Rabi model: seventh level of a sector

A doublet (σz = ±1, σ₊ = σ₋† = |↑⟩⟨↓|) couples to an untruncated oscillator a. In units of a's quantum,
H = a†a + 2.5σz + 0.6(a + a†)(σ₊ + σ₋).
Enclose the seventh-lowest eigenvalue E among the states that H connects to |0,↑⟩ (no quanta).

Bounds are rounded outwards (lower ones down, upper ones up). Gaps come from the printed numbers.

aσ₋ annihilates |0,↑⟩, and a†σ₋ and a†σ₊ alternately generate |0,↑⟩, |1,↓⟩, |2,↑⟩, |3,↓⟩, |4,↑⟩, …. In this chain d(n) = ⟨n|H|n⟩ and β(n) = ⟨n−1|H|n⟩², counting sites from 0.
|2j,↑⟩: d(2j) = 2j + 2.5, β(2j) = 0.36(2j).
|2j+1,↓⟩: d(2j+1) = (2j+1) − 2.5 = 2j − 1.5, β(2j+1) = 0.36(2j+1).
Thus d = 2.5, −1.5, 4.5, 0.5, 6.5, 2.5, 8.5, 4.5, … and β = 0, 0.36, 0.72, 1.08, 1.44, 1.8, 2.16, 2.52, ….

For any weight q > 0, a link can lower the energy by at most qψ(n)² + (β/q)ψ(n−1)², by a completed square. So H ≥ diag R, with R(n) = d(n) − q(n) − β(n+1)/q(n+1) and q(0) = 0. For the tail, q(2j) = 0.5(2j) and q(2j+1) = 0.2(2j+1) give
R(2j) = 2j + 2.5 − 0.5(2j) − 1.8 = j + 0.7,
R(2j+1) = 2j − 1.5 − 0.2(2j+1) − 0.72 = 1.6j − 2.42.
Beyond site 14, R(n) ≥ R(16) = 8.7 ≥ x = 5.386, so there the pivots of H − x, eliminated inwards by p(n) = d(n) − x − β(n+1)/p(n+1), are at least q(n). From q(15) = 3, rounding down:
p(14): 11.114 − 5.4/3 → 9.314
p(13): 5.114 − 5.04/9.314 → 4.572
p(12): 9.114 − 4.68/4.572 → 8.09
p(11): 3.114 − 4.32/8.09 → 2.58
p(10): 7.114 − 3.96/2.58 → 5.579
p(9): 1.114 − 3.6/5.579 → 0.468
p(8): 5.114 − 3.24/0.468 → −1.81
p(7): −0.886 + 2.88/1.81 → 0.705
p(6): 3.114 − 2.52/0.705 → −0.461
p(5): −2.886 + 2.16/0.461 → 1.799
p(4): 1.114 − 1.8/1.799 → 0.113
p(3): −4.886 − 1.44/0.113 → −17.63
p(2): −0.886 + 1.08/17.63 → −0.825
p(1): −6.886 + 0.72/0.825 → −6.014
p(0): −2.886 + 0.36/6.014 → −2.827
With six negative pivots, Sylvester's law of inertia allows at most six levels below x, so E ≥ 5.386.

Cutting the chain after site 14 can only raise each level (Ritz). At x = 5.388, rounding up:
p(14): 11.112 → 11.112
p(13): 5.112 − 5.04/11.112 → 4.659
p(12): 9.112 − 4.68/4.659 → 8.108
p(11): 3.112 − 4.32/8.108 → 2.58
p(10): 7.112 − 3.96/2.58 → 5.578
p(9): 1.112 − 3.6/5.578 → 0.467
p(8): 5.112 − 3.24/0.467 → −1.825
p(7): −0.888 + 2.88/1.825 → 0.691
p(6): 3.112 − 2.52/0.691 → −0.534
p(5): −2.888 + 2.16/0.534 → 1.157
p(4): 1.112 − 1.8/1.157 → −0.443
p(3): −4.888 + 1.44/0.443 → −1.637
p(2): −0.888 + 1.08/1.637 → −0.228
p(1): −6.888 + 0.72/0.228 → −3.73
p(0): −2.888 + 0.36/3.73 → −2.791
Seven are negative, so E < 5.388.

Likewise, with more digits and enough sites to converge, for levels 1 to 8:
level | uncoupled | lower | upper
1 | −1.5 | −1.7123 | −1.7122
2 | 0.5 | 0.0252 | 0.0253
3 | 2.5 | 1.7933 | 1.7934
4 | 2.5 | 2.5821 | 2.5822
5 | 4.5 | 3.5824 | 3.5825
6 | 4.5 | 4.8345 | 4.8346
7 | 6.5 | 5.3874 | 5.3875
8 | 6.5 | 7.0592 | 7.0593
Levels 6 and 7 stay at least 0.552 apart.

Levels 6 to 8 have the mean spacing D ≈ 1.11. Each row is a separate certificate, whose pivots keep more digits than the worked ones.
last site kept | lower (pivots) | upper (chain cut there) | gap/D | time
6 | 2.38 (tail) | 8.89 | 5.9 | 3 ms
7 | 3.98 (tail) | 7.07 | 2.8 | 4 ms
9 | 5.32 | 5.95 | 0.57 | 3 ms
12 | 5.3844 | 5.3904 | 0.0054 | 4 ms
14 | 5.387383 | 5.387449 | 5.9e-5 | 4 ms
17 | 5.3874220964 | 5.3874221057 | 8.4e-9 | 4 ms
(tail): set by the least R further out.

The uncertified eigenvector's largest weights are 73.9% on |9,↓⟩, 8.5% on |10,↑⟩ and 5.7% on |7,↓⟩, with ⟨a†a⟩ ≈ 8.99 and ⟨σz⟩ ≈ −0.698.